A Delsarte–Yudin test of a cyclic code of length 21 and dimension 6 over GF(2) as a ground state of exp(−2r²) on S²⁰

N = 64 classical particles lie on the unit sphere in ℝ²¹, and r is the chord between two. The energy E sums exp(−2r²) over all 2016 pairs, and E₀ is its minimum. The candidate is the sequences of length 21 over GF(2) that obey the linear recurrence with characteristic polynomial z⁶ + z⁵ + z² + 1, with each symbol replaced by ±1 and the whole vector normalized.

Bounds are rounded outwards (lower ones down, upper ones up). Unlike other decimals, differences from a bound (also as percentages) use its printed value, and shares of the slack are rounded so that they add up.

Words that differ in w places have the inner product 1 − (2/21)w. The code is linear, and listing it gives each word's partners as 3 at w = 7, 7 at w = 9, 21 at w = 10, 21 at w = 11, 7 at w = 12, 3 at w = 14, 1 at w = 21.

With t = x·y = 1 − r²/2, a pair has f(t) = exp(4t − 4). The zonal polynomials of S²⁰ are P₁ = t, P₂ = (21t² − 1)/20, P₃ = (23t³ − 3t)/20, P₄ = (575t⁴ − 138t² + 3)/440, … Decimals are calculated from unrounded values, and then rounded.
t | partners n | f | P₂ | P₃ | P₄
−1 | 1 | 0.00033546 | 1 | −1 | 1
−1/3 | 3 | 0.0048279 | 1/15 | 1/135 | −53/4455
−1/7 | 7 | 0.010343 | −1/35 | 31/1715 | 127/132055
−1/21 | 21 | 0.015139 | −1/21 | 65/9261 | 1189/194481
1/21 | 21 | 0.022159 | −1/21 | −65/9261 | 1189/194481
1/7 | 7 | 0.032433 | −1/35 | −31/1715 | 127/132055
1/3 | 3 | 0.069483 | 1/15 | −1/135 | −53/4455
So E/N = ½ Σ n f = 0.65298. The candidate's structure factors S_k = 1 + Σ n P_k are S₁ = 0, S₂ = 0, S₃ = 0, S₄ = 32000/14553, so it's a 3-design. Any configuration's S_k are sums of squares, and for h = Σ c_k P_k,
2E/N = 64c₀ − h(1) + Σ n (f − h) + Σ_(k≥1) c_k S_k.
A bound needs h ≤ f and c₁, c₂, … ≥ 0.

In an ideal 3-design, the 63 partners would have Σt = −1, Σt² = 43/21, Σt³ = −1. Gauss quadrature puts them at the roots of 441t² + 210t − 11, with weights 7, 56. The divided differences of f at −11/21, −11/21, 1/21, 1/21 are
order 0: 0.0022536, 0.0022536, 0.022159, 0.022159
order 1: 0.0090143, 0.034834, 0.088635
order 2: 0.045185, 0.094152
order 3: 0.085692
Newton's products expand as
t + 11/21 = 11/21 + P₁
(t + 11/21)² = 142/441 + (22/21) P₁ + (20/21) P₂
(t + 11/21)²(t − 1/21) = 320/9261 + (400/1127) P₁ + (20/21) P₂ + (20/23) P₃
So h = 0.024486 + 0.086765 P₁ + 0.12464 P₂ + 0.074515 P₃. The slack f − h = (t + 11/21)²(t − 1/21)² f⁽⁴⁾(ξ)/24 is nonnegative, like every derivative of f. Hence E₀/N ≥ (64c₀ − h(1))/2 ≈ (64 × 0.024486 − 0.31041)/2, and
0.6283 ≤ E₀/N ≤ 0.6530.

These bounds differ by 0.0247, which is 13% of the 0.186 saved over random positions. Of the slack, 25.3% comes from t = −1, 2.5% from t = −1/3, 6.6% from t = −1/7, 8.4% from t = −1/21, 6.6% from t = 1/7 and 50.6% from t = 1/3. The candidate is not a ground state: numerical descent reaches a verified E/N ≤ 0.6398, which is below the candidate's E/N by 0.0132, or 53% of the gap. So 0.6283 ≤ E₀/N ≤ 0.6398.

Lower degrees give 0.54 (degree 1, contacts at −0.016) and 0.597 (degree 2, contacts at −1, 0.017).